Stark shift of oxazole at 20 kV/cm

Treat oxazole (SMILES c1cocn1) as a rigid rotor with principal axes a, b and c, ignoring nuclear spin. Its calculated dipole (B3LYP/def2-SVPD) is 1.41 D along the a axis and 0.63 D along the b axis. With no angular momentum about the field, a state is a function of the field's direction n = (x, y, z) in the frame (a, b, c). In GHz, with its rounded rotational constants, a coupling of 0.5034 per D·kV/cm and L = −i n×∇ on the unit sphere,

H = 10.09 L_x² + 9.691 L_y² + 4.943 L_z² − 14.2x − 6.3y.

Bound its lowest eigenvalue E, and how well 20 kV/cm orients the dipole. All claims are about this model, not about experiment.

Bounds, including derived ones and any figure marked "at least", are rounded outwards (lower ones down, upper ones up), and the field term's minimum is rounded down. Gaps and percentages come from the printed bounds.

The field term alone gives E ≥ −15.5348. To use the kinetic energy, take Barta's bound E ≥ min Hψ/ψ with ψ = exp(k·n). The linear part of this local energy is (14.634k_x − 14.2)x + (15.033k_y − 6.3)y, when k_z = 0, and the rest is −10.09(n×k)_x² − 9.691(n×k)_y² − 4.943(n×k)_z². Cancelling the linear part, with k ≈ (0.97, 0.419, 0), proves E ≥ −10.90. The better choice k = (0.63, 0.27, 0) has

Hψ/ψ ≈ −4.981x − 2.241y − 0.36x² + 1.682xy − 1.962y² − 4.582z².

Add 4.59(x² + y² + z² − 1), which is zero, and complete the squares:

4.23(x + 0.1988y − 0.5888)² + 2.461(y − 0.2542)² + 0.008081z² − 6.215.

Done in exact fractions, this gives E ≥ −6.22.

From above, k = (0.8, 0.35, 0) has |⟨n⟩| = coth 2|k| − 1/(2|k|) = 0.490138, with |k| = 0.873212, and energy (0.490138/0.873212)(7.317·0.8² + 7.5165·0.35² − 14.2·0.8 − 6.3·0.35). Hence E ≤ −4.468.

For a convergent ladder, keep the spherical harmonics up to J, and within the rest replace the field term by its minimum, about −15.5348. That lowers H and leaves only shell J + 1 coupled; higher shells lie above 4.943(J + 2)(J + 3) − 15.5348. At J = 0 the coupled levels solve E = −14.2²/[3(−0.90 − E)] − 6.3²/[3(−0.50 − E)], the rest of shell 1 lies at 4.25, and the bound is the least of all these.

J | lower | Ritz (upper) | gap/|E| | time
0 | −9.4 | 0 | 208% | 4 ms
1 | −4.65 | −4.24 | 9.1% | 5 ms
2 | −4.5123 | −4.5069 | 0.12% | 6 ms
3 | −4.511256 | −4.511229 | 0.00060% | 6 ms
4 | −4.5112528 | −4.5112526 | 4.4×10⁻⁶% | 7 ms

So the exponentials miss E by 38% from below and 0.96% from above, and the ladder passes them at J = 1 and J = 2. Second-order perturbation theory, −(14.2²/14.634 + 6.3²/15.033)/3 = −5.473, is too low by at least 0.96. Harmonic libration about the field, with quanta 12.39 and 17.41, gives half their sum less 15.5348, or −0.635, too high by at least 3.8. Taken alone, the dipole along a gives [−3.8760, −3.8759] and the dipole along b gives [−0.84590, −0.84589]; their sum is too low by at least 0.21.

E is concave in the field, and its slope against the relative field is −√(14.2² + 6.3²)⟨cos⟩, for the angle between dipole and field. At 19.8 and 20.2 kV/cm it is at least −4.43427 and −4.58864, against at most −4.51125 midway. So (−4.43427 + 4.51125)/0.01 ≤ √(14.2² + 6.3²)⟨cos⟩ ≤ (−4.51125 + 4.58864)/0.01, and for oxazole ⟨cos⟩ lies in [0.4955, 0.4982]. The last Ritz state has ⟨n⟩ = (0.456, 0.198, 0), uncertified, for a dipole along (0.914, 0.406, 0). The next eigenvalue of this H, 14.634 above E without a field, lies in [13.07587, 13.07589] by the last row's matrices, which is 17.5871 to 17.5872 above it.

Gaps and ratios use the printed bounds unless stated. Intermediate decimals and uncertified values are each rounded from full precision, but the libration estimate uses the printed ones. The comparisons with E use the table's best bounds, which are tighter than the worked exponentials'.